Bottom of the lowest band, from local energies, in a one-dimensional lattice with a centre of inversion

A particle in the infinite continuum has H = −∇² + V, where

V = −4 C₁ + 2 C₂ + 1.5 C₃
C₁ = cos 3x
C₂ = cos 5x
C₃ = cos 6x

Here x is the position times the lattice's wave number b, and energies are in units of ħ²b²/2m. Bound the least energy E₀, which is measured from V's mean.

Bounds are rounded outwards (lower ones down, upper ones up). Percentages come from the printed numbers.

Term by term V ≥ −(4×1 + 2×1 + 1.5×1) = −7.5, and subdividing the cell proves V ≥ v = −4.8. To improve on E₀ ≥ −4.8, write H = (∇ + ∇S)†·(∇ + ∇S) + ε, with S real and periodic. Here ε = V + ∇²S − |∇S|² is the local energy of exp(−S). The first term is nonnegative and annihilates exp(−S), so min ε ≤ E₀ ≤ max ε (Barta).

Build S from C₁, C₂ and C₃. Each symmetrized wave C below has −∇²C = tC, so its coefficient in ∇Cᵢ·∇Cⱼ is that in CᵢCⱼ times (tᵢ + tⱼ − t)/2.

wave | t | size at most
C₁ | 9 | 1
C₂ | 25 | 1
C₃ | 36 | 1
C₄ = cos x | 1 | 1
C₅ = cos 2x | 4 | 1
C₆ = cos 8x | 64 | 1
C₇ = cos 9x | 81 | 1
C₈ = cos 10x | 100 | 1
C₉ = cos 11x | 121 | 1
C₁₀ = cos 12x | 144 | 1

C₁² = 1/2 + (1/2) C₃, so |∇C₁|² = 9/2 − (9/2) C₃
C₁C₂ = (1/2) C₅ + (1/2) C₆, so ∇C₁·∇C₂ = (15/2) C₅ − (15/2) C₆
C₁C₃ = (1/2) C₁ + (1/2) C₇, so ∇C₁·∇C₃ = 9 C₁ − 9 C₇
C₂² = 1/2 + (1/2) C₈, so |∇C₂|² = 25/2 − (25/2) C₈
C₂C₃ = (1/2) C₄ + (1/2) C₉, so ∇C₂·∇C₃ = 15 C₄ − 15 C₉
C₃² = 1/2 + (1/2) C₁₀, so |∇C₃|² = 18 − 18 C₁₀

For S = s₁C₁ + s₂C₂ + s₃C₃, ε has mean −4.5 s₁² − 12.5 s₂² − 18 s₃², and its terms include C₁ times −4 − 9 s₁ − 18 s₁s₃, C₂ times 2 − 25 s₂ and C₃ times 1.5 − 36 s₃ + 4.5 s₁².

The coefficients −4/9, 0.08 and 1/24 would make ∇²S cancel V. Tuned for a term-by-term estimate, S = −0.39 C₁ + 0.08 C₂ + 0.061 C₃ gives
ε = −0.831428 − 0.06178 C₁ − 0.01155 C₃ − 0.1464 C₄ + 0.468 C₅ − 0.468 C₆ − 0.42822 C₇ + 0.08 C₈ + 0.1464 C₉ + 0.066978 C₁₀.
The waves add up to at most 1.8774 in size, so E₀ ≥ −2.709.

Tuned for the true minimum, S = −0.35 C₁ + 0.062 C₂ + 0.051 C₃ gives
ε = −0.646118 − 0.5287 C₁ + 0.45 C₂ + 0.21525 C₃ − 0.09486 C₄ + 0.3255 C₅ − 0.3255 C₆ − 0.3213 C₇ + 0.04805 C₈ + 0.09486 C₉ + 0.046818 C₁₀.
At x = π/2, ε ≈ −1.514, and subdivision proves −1.515 ≤ ε ≤ 0.85 everywhere.

Since min ε is concave in S, it can be maximized numerically, and then proved by subdivision. The listed waves join S in order of their terms' sizes in the last ε above. The shortfall is measured from the upper end of −0.88054 ≤ E₀ ≤ −0.88053, which Ritz's method and a Schur complement give in 54 fully symmetric functions (the ground state is positive, so it has that symmetry).

waves in S | rounded coefficients of C₁, C₂, C₃ | E₀ ≥ | relative shortfall | time
C₁, C₂ and C₃ | −0.35, 0.062, 0.052 | −1.509 | 71% | 23 ms
+ C₅, C₆ | −0.35, 0.060, 0.043 | −1.160 | 32% | 21 ms
+ C₄, C₇, C₉ | −0.39, 0.062, 0.054 | −0.987 | 12% | 39 ms
+ C₈, C₁₀ | −0.40, 0.066, 0.057 | −0.955 | 8.5% | 23 ms

Second-order perturbation theory gives −4²×(1/2)/9 − 2²×(1/2)/25 − 1.5²×(1/2)/36 ≈ −1.000, which is provably too low, by about 14% of |E₀|.

Scale V by λ, and compare the first row's bound and relative shortfall with those of the Schur complement on the 7 functions of least t, which lowers λV among the rest to a floor proved afresh for each λ. Barta's bounds use the unrounded coefficients.

λ | E₀ at most | floor of λV | rounded coefficients in S | Barta | Schur
0.25 | −0.06066514 | −1.2 | −0.11, 0.020, 0.012 | −0.1181 (95%) | −0.06066541 (0.00045%)
1 | −0.88053 | −4.8 | −0.35, 0.062, 0.052 | −1.509 (71%) | −0.88076 (0.026%)
4 | −9.333 | −19.2 | −0.59, 0.23, 0.12 | −11.04 (18%) | −9.429 (1.0%)
16 | −55.2 | −76.7 | −0.79, 0.65, 0.22 | −57.6 (4.3%) | −63.1 (14%)

Barta's bound is the higher only at λ = 16.